Thermal correlation of the spin-½ XY ferromagnet in a field on the prismatic pentagonal lattice with two types of bond at T = 10

The infinite prismatic pentagonal lattice has sites A, B and C in each cell (x,y). With a bare letter meaning cell 0, the bonds of type 1 are the translates of A–B, A–B(−1,0), A–C(0,−1) and B–C; those of type 2 are the translates of C–C(1,0). Each site has Pauli matrices X, Y, Z, and H is the sum of −XᵢXⱼ − YᵢYⱼ over bonds of type 1, −(1/4) XᵢXⱼ − (1/4) YᵢYⱼ over bonds of type 2 and −3 Zᵢ over sites. Bound ⟨X₁X₂⟩, where spin 1 is on A and spin 2 is on B, in any equilibrium state at temperature T = 10 that has all of H's symmetries.

Bounds are rounded outwards (lower ones down, upper ones up), unless marked "about". Gaps come from the printed numbers.

In equilibrium no local operator a can lower the free energy, which gives the energy–entropy balance ⟨a†[H,a]⟩/T ≥ ⟨a†a⟩ ln(⟨a†a⟩/⟨aa†⟩). The right side is convex, and so at least its tangent (1 + t)⟨a†a⟩ − c⟨aa†⟩ whenever c ≥ eᵗ.

Number the nearby sites 3 = B(−1,0), 4 = C(0,−1), 5 = A(1,0), 6 = C. Then [H, X₁] = 2iZ₁Y₂ + 2iZ₁Y₃ + 2iZ₁Y₄ − 6iY₁ and [H, Z₁] = 2iY₁X₂ − 2iX₁Y₂ + 2iY₁X₃ − 2iX₁Y₃ + 2iY₁X₄ − 2iX₁Y₄, and so on. Symmetry, with complex conjugation, reduces the averages needed below to m₁ = ⟨X₁X₂⟩, m₂ = ⟨Z₁Z₂⟩, m₃ = ⟨X₁X₄⟩, m₄ = ⟨X₂X₃⟩ and m₅ = ⟨X₂X₄⟩. Each inequality is scaled to whole numbers.

For a lower bound:
a = Z₂ − iX₁Y₂ + iY₁X₂ − Z₁ has ⟨a†a⟩ = 4 − 8m₁ − 4m₂, ⟨aa†⟩ = 4 + 8m₁ − 4m₂ and ⟨a†[H,a]⟩ = −16 + 48m₁ + 16m₂ + 16m₃ − 16m₄ − 16m₅, and with t = 1/2, c = 5/3 gives −7 + 226m₁ + 7m₂ + 12m₃ − 12m₄ − 12m₅ ≥ 0.
The positive operator (1 + X₂X₄)(1 − X₁X₄) gives 1 − m₁ − m₃ + m₅ ≥ 0.
Added with weights 1, 10, these make 3 + 216m₁ + 7m₂ + 2m₃ − 12m₄ − 2m₅ ≥ 0. As no m exceeds 1 in size, m₁ ≥ −13/108, about −0.120.

For an upper bound:
a = X₂ + X₁Z₂ + iY₁ + iZ₁Y₂ has ⟨a†a⟩ = 4 − 4m₂, ⟨aa†⟩ = 4 + 4m₂ and ⟨a†[H,a]⟩ = −16m₁ + 16m₃, and with t = 1/4, c = 9/7 gives 5 − 56m₁ + 355m₂ + 56m₃ ≥ 0.
a = Z₂ + iX₁Y₂ − iY₁X₂ − Z₁ has ⟨a†a⟩ = 4 + 8m₁ − 4m₂, ⟨aa†⟩ = 4 − 8m₁ − 4m₂ and ⟨a†[H,a]⟩ = 16 + 48m₁ − 16m₂ + 16m₃ + 16m₄ + 16m₅, and with t = 1, c = 11/4 gives 23 − 166m₁ − 23m₂ + 8m₃ + 8m₄ + 8m₅ ≥ 0.
The positive operator (1 − X₂X₄)(1 − X₁X₄) gives 1 + m₁ − m₃ − m₅ ≥ 0.
Added with weights 1, 15, 116, these make 466 − 2430m₁ + 10m₂ + 60m₃ + 120m₄ + 4m₅ ≥ 0. As no m exceeds 1 in size, m₁ ≤ 22/81, about 0.272.

Imposing this for every a on k connected sites, at 12 equally spaced t up to ±0.6875, with stationarity and positive density matrices on k + 1 sites, is a semidefinite program. Gaps are relative to the last interval's midpoint, 0.0925.
k | shapes of k sites | unknown averages | m₁ ≥ | m₁ ≤ | gap | time
1 | 2 | 8 | −0.407 | 0.999 | 1520% | 0.2 s
2 | 3 | 35 | 0.053 | 0.136 | 90% | 0.5 s
3 | 5 | 233 | 0.071 | 0.114 | 46% | 10 s

At k = 3, the range is [−0.708, 0.708] without the balance inequalities, [0.066, 0.194] with only the negative t, [0.060, 0.116] with only the positive t, and [0.069, 0.116] with four t up to ±0.5625. Leaving out stationarity changes neither end by as much as 0.001. At other temperatures, with the t spaced to suit, it is [0.023, 0.027] at T = 40, [0.043, 0.055] at T = 20, [0.086, 0.222] at T = 5 and [0.065, 0.320] at T = 5/2.